Closed-form bounds for a benzenoid C₃₄H₂₀ hydrocarbon of eight rings in the Hubbard model

The molecule is C₃₄H₂₀, with the SMILES c1ccc2c(c1)ccc1cc3c4ccc5ccccc5c4c4ccc5ccccc5c4c3cc12. Its 34 carbons, numbered in that order, have one π orbital each, and the 41 bonds are 1–2–3–4–5–6, 7–8–…–34, 1–6, 4–34, 5–7, 9–34, 11–32, 12–21, 15–20, 22–31 and 25–30. The Hamiltonian is H = −t Σ hᵢⱼ + U Σ nᵢ↑nᵢ↓, where hᵢⱼ = Σσ (c†ᵢσ cⱼσ + h.c.) hops along a bond. Here t = 1 and U = 1, so energies are in units of t.

We bracket E₀, the lowest energy of this finite lattice model with 34 π electrons, from the bond graph and its spectrum. Working figures are rounded, while bounds come from interval arithmetic.

Bounds are rounded outwards (lower ones down, upper ones up), and working figures to the nearest. Gaps and percentages come from the printed bounds.

The graph is bipartite, with the 17 atoms 1, 3, 5, 8, 10, 12, 14, 16, 18, 20, 22, 24, 26, 28, 30, 32 and 34 on one sublattice and 17 on the other, so by Lieb's theorem the ground state has spin 0. Its adjacency matrix A has no zero eigenvalues, and the eigenvalues are ±x, where y = x² solves y¹⁷ − 41y¹⁶ + 758y¹⁵ − … − 2809 = 0. So x = 2.6249, 2.4021, 2.2857, 2.0645, 1.8093, 1.6520, 1.5798, 1.3897, 1.3397, 1.3252, 1.1279, 1 (twice), 0.7524, 0.7045, 0.5936 and 0.4308. Dropping the repulsion gives E₀ ≥ −2Σx ≥ −48.165.

At half filling the repulsion equals 0.5Σ(nᵢ − 1)². Give each atom all of its repulsion and half of each hop. Its d neighbours act as one orbital with hopping √d/2, so that star's lowest energy is 0.25 − √(0.0625 + d). With 20 of degree 2 and 14 of degree 3, E₀ ≥ −20×1.1862 − 14×1.5000 = −44.7240.

Langer and Mattis's bound splits H − 8.5 by spin, into two copies of Tσ + 0.25Σsᵢ(nᵢσ − ½), where Tσ is one spin's hopping and sᵢ = 2nᵢ,−σ − 1 = ±1 is conserved. With s the diagonal matrix of those signs, each is at least −½tr√(A² + 0.0625 − 0.25(As + sA)). Changing sign on one sublattice reverses only the last term, so by concavity it can be dropped:
E₀ ≥ 8.5 − tr√(A² + 0.0625) ≈ 8.5 − 2(2.6368 + 2.4151 + 2.2993 + 2.0796 + 1.8265 + 1.6708 + 1.5995 + 1.4120 + 1.3628 + 1.3486 + 1.1553 + 2×1.0308 + 0.7928 + 0.7475 + 0.6441 + 0.4981) = −40.6008, and the certified bound is E₀ ≥ −40.601.

Counting closed walks avoids the eigenvalues. From tr A² = 82, Jensen's inequality gives E₀ ≥ 8.5 − 34√(41/17 + 0.0625) ≥ −44.982. The graph has 41 bonds, 62 two-bond paths, 96 three-bond paths, 14 three-armed stars and eight 6-cycles, so tr A⁴ = 2×41 + 4×62 = 330 and tr A⁶ = 2×41 + 12×62 + 6×96 + 12×14 + 12×8 = 1666. The Gauss rule with these moments of y = x² has nodes at the roots of 281y² − 1849y + 1732, 1.1312 and 5.4489, with weights 23.9160 and 10.0840. It can only overestimate √(y + 0.0625), whose fourth derivative is negative, so E₀ ≥ −41.304, which recovers 84% of the 4.381 that Jensen lost.

From above, the free determinant has double occupancy 1/4 on each atom, so E₀ ≤ 8.5 − 2Σx ≤ −39.664.

The free determinant Φ can also be mixed with Σ(nᵢ↑ − ½)(nᵢ↓ − ½)Φ. Φ's bond orders pᵢⱼ = (sign A)ᵢⱼ run from 0.442 on 11–12 to 0.777 on 7–8. Before rounding, they have Σp⁴ = 5.710 over all pairs and Σp³ = 8.880 over bonds. By Wick's theorem the new state has norm² v = (34 + 2×5.710)/16 = 2.839, and lies (48.164 + 2×8.880)/(4v) = 5.805 above Φ. This two-state mixture has about −39.664 + 2.9025 − √(2.9025² + v), and gives E₀ ≤ −40.117.

With the two-state mixture, −40.601 ≤ E₀ ≤ −40.117, a gap of 1.2% of that state's binding energy from separate atoms. Redoing the closed-form constructions at other U gives:

U | E₀ ≥ | ≤ free determinant | ≤ two-state mixture | gap to the best of these
0.25 | −46.100 | −46.039 | −46.069 | 0.067%
0.5 | −44.153 | −43.914 | −44.034 | 0.27%
2 | −34.693 | −31.164 | −32.709 | 6.1%
3 | −30.050 | −22.664 | −25.590 | 17%
4 | −26.349 | −14.164 | −18.599 | 42%